Second-order perturbation theory made rigorous: a lower bound on the ¹P° energy of Fe²⁰⁺

In Fe²⁰⁺, N = 6 electrons move around a fixed nucleus of charge Z = 26. In atomic units their nonrelativistic Hamiltonian is H = Σ h_i + Σ 1/r_ij, with h = −½∇² − Z/r and the second sum over the 15 pairs. We bound E, the lowest energy with total spin S = 0, orbital angular momentum L = 1 and odd parity, in the continuum and not just in a basis set. H conserves those and the z components of S and L, so we fix them all. States and levels of H always mean those of this sector. Working is shown rounded, but the final bounds have been verified in interval arithmetic from the exact integrals. Bounds on E are rounded outwards, and the windows between them come from the printed numbers. Some other working uses unrounded values, so its last digits may not match, and a number printed as zero may only be small.

Shells and pairs
The levels of h are −Z²/2n², which is −338 for the K shell (1s) and −84.5 for the L shell (2s and 2p). Call everything orthogonal to them external, or X. There h ≥ −Z²/18 = −37.6. The lowest occupation of the shells is K²L⁴, with a one-electron energy of −(3/2)Z² = −1014. Its only ¹P° term comes from the configuration 1s² 2s 2p³. Call it Φ. Here are the hydrogenic pair states ψ, with the mean number of pairs that Φ has in each. The last column is the squared norm of the part of ψ/r₁₂ in which both electrons are external.
pair | number | ⟨r₁₂⟩ | ⟨1/r₁₂⟩ | both external
1s² ¹S | 1 | 0.08413 | 16.25 | 130
1s2s ¹S | 1/2 | 0.2373 | 6.027 | 24.6
1s2s ³S | 3/2 | 0.2408 | 4.886 | 0.668
1s2p ¹P° | 3/2 | 0.1965 | 6.757 | 12.8
1s2p ³P° | 9/2 | 0.2070 | 5.869 | 2.96
2s² ¹S | 0 | 0.3256 | 3.910 | –
2s2p ¹P° | 3/2 | 0.2587 | 4.977 | 8.67
2s2p ³P° | 3/2 | 0.3425 | 3.453 | 1.08
2p² ¹S | 2/3 | 0.2628 | 5.637 | 22.2
2p² ³P | 3/2 | 0.2776 | 4.266 | 2.44
2p² ¹D | 5/6 | 0.2717 | 4.814 | 8.68
The pairs 2s² ¹S and 2p² ¹S have the same symmetry. The element between them is 0.07260 for r₁₂.

The upper bound
Summed over the pairs, the repulsion is 16.25 + (1/2)·6.027 + (3/2)·4.886 + (3/2)·6.757 + (9/2)·5.869 + (3/2)·4.977 + (3/2)·3.453 + (2/3)·5.637 + (3/2)·4.266 + (5/6)·4.814 = 90.0, so the hydrogenic state has the energy −924.0. With Z − q in place of Z in its orbitals, it has −(3/2)(Z² − q²) + 3.460(Z − q). That is least at q = 1.15, and gives E ≤ −926.0. Hydrogenic orbitals with the separate charges 25.6 for 1s, 24.3 for 2s and 23.3 for 2p, made orthogonal in order of n, give E ≤ −927.4.

Floors under the other states
Bazley's inequality says that 1/r₁₂ ≥ Π(Π r₁₂ Π)⁻¹Π for any projector Π on pair states. For each pair we may choose Π according to where the other electrons are, since that commutes with everything that acts on the pair. Take Π to project on the KK, KL or LL pair states, whichever makes the number of K electrons 2. The resulting Hamiltonian conserves the occupation of the shells. With two K electrons, each pair within the K and L shells keeps a repulsion of 1/⟨r₁₂⟩. The exception is 2s² ¹S with 2p² ¹S, whose 2 × 2 matrix has to be inverted. That gives them 3.273 and 4.055, with −0.9044 between them. All other pairs keep nothing.

In K²L³X, the K and L electrons must have spin 1/2. Of such terms, 1s² 2s² 2p with 1s² 2p³ ²P° keeps the least repulsion, 11.89 + 4.214 + 3·4.152 + (1/2)·5.090 + (3/2)·4.831 + 3.273 + (1/2)·3.865 + (3/2)·2.919 = 47.9 in 1s² 2s² 2p, likewise 52.4 in 1s² 2p³, and −0.7 between them. The lower eigenvalue of that matrix is 47.8. In the same way, each other occupation that occurs in the sector has a floor under its energy.
occupation | one-electron energy ≥ | lowest term | repulsion kept | floor
K²L³X | −967.1 | 1s² 2s² 2p with 1s² 2p³ ²P° | 47.8 | −919.2
K²L²X² | −920.1 | 1s² 2s² with 1s² 2p² ¹S | 31.6 | −888.5
KL⁵ | −760.5 | – | 0 | −760.5
KL⁴X | −713.6 | – | 0 | −713.6
KL³X² | −666.6 | – | 0 | −666.6
L⁶ | −507.0 | – | 0 | −507.0
L⁵X | −460.1 | – | 0 | −460.1
L⁴X² | −413.1 | – | 0 | −413.1
Of the remaining occupations that symmetry doesn't rule out, K²LX³ has the lowest floor, −852.9.
Φ itself keeps a repulsion of 70.9, for an energy of −943.1. So far, then, E ≥ −943.1.

Treating Φ exactly
We needn't give up any repulsion in Φ. Let μ = ⟨Φ|H|Φ⟩ = −924.0, and let R = (H − μ)Φ be the residual. Divide the states orthogonal to Φ into parts, such that H is at least the operator that equals μ + g_c on part c, and let w_c be the squared norm of R in that part. For a state aΦ + Σ χ_c, completing the square in each χ_c gives
⟨H − μ + x⟩ ≥ x|a|² + Σ [2 Re(a⟨χ_c|R⟩) + (x + g_c)|χ_c|²] ≥ [x − Σ w_c/(x + g_c)]|a|².
So E ≥ μ − x whenever every x + g_c is positive and x ≥ Σ w_c/(x + g_c). This is the Feshbach–Schur, or Löwdin, bound. Each gap g_c is a floor less μ.

Since Φ is an eigenstate of Σ h_i, R is just the part of (Σ 1/r_ij)Φ that is orthogonal to Φ. Its weight in K²L²X² is (3/2)·8.67 + (3/2)·1.08 + (2/3)·22.2 + (3/2)·2.44 + (5/6)·8.68 = 40.3. Its weight in K²L³X can be estimated from the spherical mean Y(r) of the potential that an outer electron feels from the others. The external part of Y times its orbital has a squared norm of ⟨Y²⟩ less the part within K and L, which is 664.2 − 583.2 = 80.9 for 2s and 767.0 − 690.9 = 76.1 for 2p. That adds up to 309 over the outer electrons, and with exchange and the other moves it is 260. Its whole squared norm is the variance σ² = 558, and the lowest gap is g = 4.8. Temple's inequality would give x = σ²/g = 116. Our inequality with a single part needs x(x + 4.8) = 558, or x = 21.3. But not all of R lies at the lowest floor. With one part for each occupation, x = 14.8:
part | weight w | gap g | w/(x + g)
K²L³X | 260 | 4.8 | 13.2
K²L²X² | 40.3 | 35.6 | 0.8
KL⁵ | 18.0 | 163.5 | 0.1
KL⁴X | 60.5 | 210.5 | 0.3
KL³X² | 45.8 | 257.4 | 0.2
L⁶ | 0.394 | 417.0 | 0.0
L⁵X | 4.23 | 464.0 | 0.0
L⁴X² | 130 | 510.9 | 0.2

Step 1
We can divide a part further by the hydrogenic shell n of its external electrons, counting the continuum as n = ∞. Beyond shell n, each has h ≥ −Z²/2(n + 1)². At each step we try separating the next shell wherever we can, as far as n = 4 for one external electron and n = 3 for two.

Fixing the angular momentum l of a lone external electron fixes the parity of the others and limits their L, which can rule out their lowest term. In each part of K²L³X that isn't yet divided by l, we try separating the l with the most weight among those that would raise the floor.

The Hamiltonian H′ behind the floors discards D = H − H′ ≥ 0, whose mean in Φ is Δ = 90.0 − 70.9 = 19.0. With P = |Φ⟩⟨Φ|, our bound amounts to dropping (1 − P)D(1 − P). If we drop (1 − τP)D(1 − τP) instead, R is multiplied by τ, and Φ loses (1 − τ)²Δ. Writing s = Σ w_c/(x + g_c), the condition becomes x ≥ (1 − τ)²Δ + τ²s, which at the best τ is x ≥ sΔ/(s + Δ).

Of the seven divisions that we try, we list the best two.
try | x falls by
separate n = 3 in K²L³X | 2.8
separate l = 1 in K²L³X | 0.6
use the discarded repulsion | 5.2
So we use the discarded repulsion. Then x = 9.7, with s = 19.6.

Step 2
Of the seven divisions that we try, we list the best three.
try | x falls by
separate n = 3 in K²L³X | 1.5
separate l = 1 in K²L³X | 0.3
separate n = 3 in K²L²X² | 0.1
So we separate n = 3 in K²L³X. Then x = 8.2, with:
part | weight w | gap g | w/(x + g)
K²L³X with n = 3 for X | 89.6 | 4.8 | 6.9
K²L³X with n ≥ 4 for X | 170 | 21.2 | 5.8

Step 3
The floors don't need any repulsion in Φ. So where Π would put a pair's electron back in the L shell to make K²L⁴, we can instead project on pairs with that electron in shell n = 3. The largest eigenvalue of r₁₂ is under 13.62/Z with a K partner and 16.81/Z with an L partner, so that shell's floor in K²L³X rises by 26(2/13.62 + 3/16.81) = 8.5. But Φ then keeps only its KK repulsion, so Δ grows to 78.1.

Of the eight divisions that we try, we list the best three.
try | x falls by
separate l = 1 in K²L³X with n = 3 for X | 0.2
separate n = 4 in K²L³X | 0.3
separate n = 3 in K²L²X² | 0.1
let the n = 3 electron of K²L³X feel the repulsion | −1.5
So we separate n = 4 in K²L³X. Then x = 7.9, with:
part | weight w | gap g | w/(x + g)
K²L³X with n = 4 for X | 25.1 | 21.2 | 0.9
K²L³X with n ≥ 5 for X | 145 | 28.8 | 3.9

Step 4
Of the eight divisions that we try, we list the best three.
try | x falls by
separate l = 1 in K²L³X with n = 3 for X | 0.2
separate l = 1 in K²L³X with n ≥ 5 for X | 0.0
separate n = 3 in K²L²X² | 0.1
let the n = 3 electron of K²L³X feel the repulsion | −1.2
So we separate l = 1 in K²L³X with n = 3 for X, for which the lowest term is 1s² 2s 2p² ²D. Then x = 7.7, with:
part | weight w | gap g | w/(x + g)
K²L³X with l = 1 and n = 3 for X | 68.9 | 6.8 | 4.7
K²L³X with l ≠ 1 and n = 3 for X | 20.7 | 4.8 | 1.7

Step 5
Of the seven divisions that we try, we list the best three.
try | x falls by
separate l = 1 in K²L³X with n = 4 for X | 0.0
separate l = 1 in K²L³X with n ≥ 5 for X | 0.0
separate n = 3 in K²L²X² | 0.1
let the n = 3 electron of K²L³X feel the repulsion | −1.3
We keep a try only if it lowers x by at least 0.2, before rounding. Here none does, so we stop.

The proof
Take x = 7.8. The lowest gap of any state is 4.8, so every x + g_c is positive, and Σ w_c/(x + g_c) = 68.890/14.591 + 20.736/12.609 + 25.131/29.040 + 144.86/36.645 + 40.299/43.358 + 18.031/171.35 + 60.469/218.29 + 45.772/265.24 + 0.39398/424.85 + 4.2251/471.79 + 129.51/518.74 = 12.93. With Δ = 19.00, that makes sΔ/(s + Δ) = 7.69 ≤ x. So E ≥ μ − 7.8, with μ ≥ −924.1.

Result
−931.9 ≤ E ≤ −927.4. The window of 4.5 is 5.0% of the hydrogenic state's repulsion, where Bazley's inequality alone left 15.7.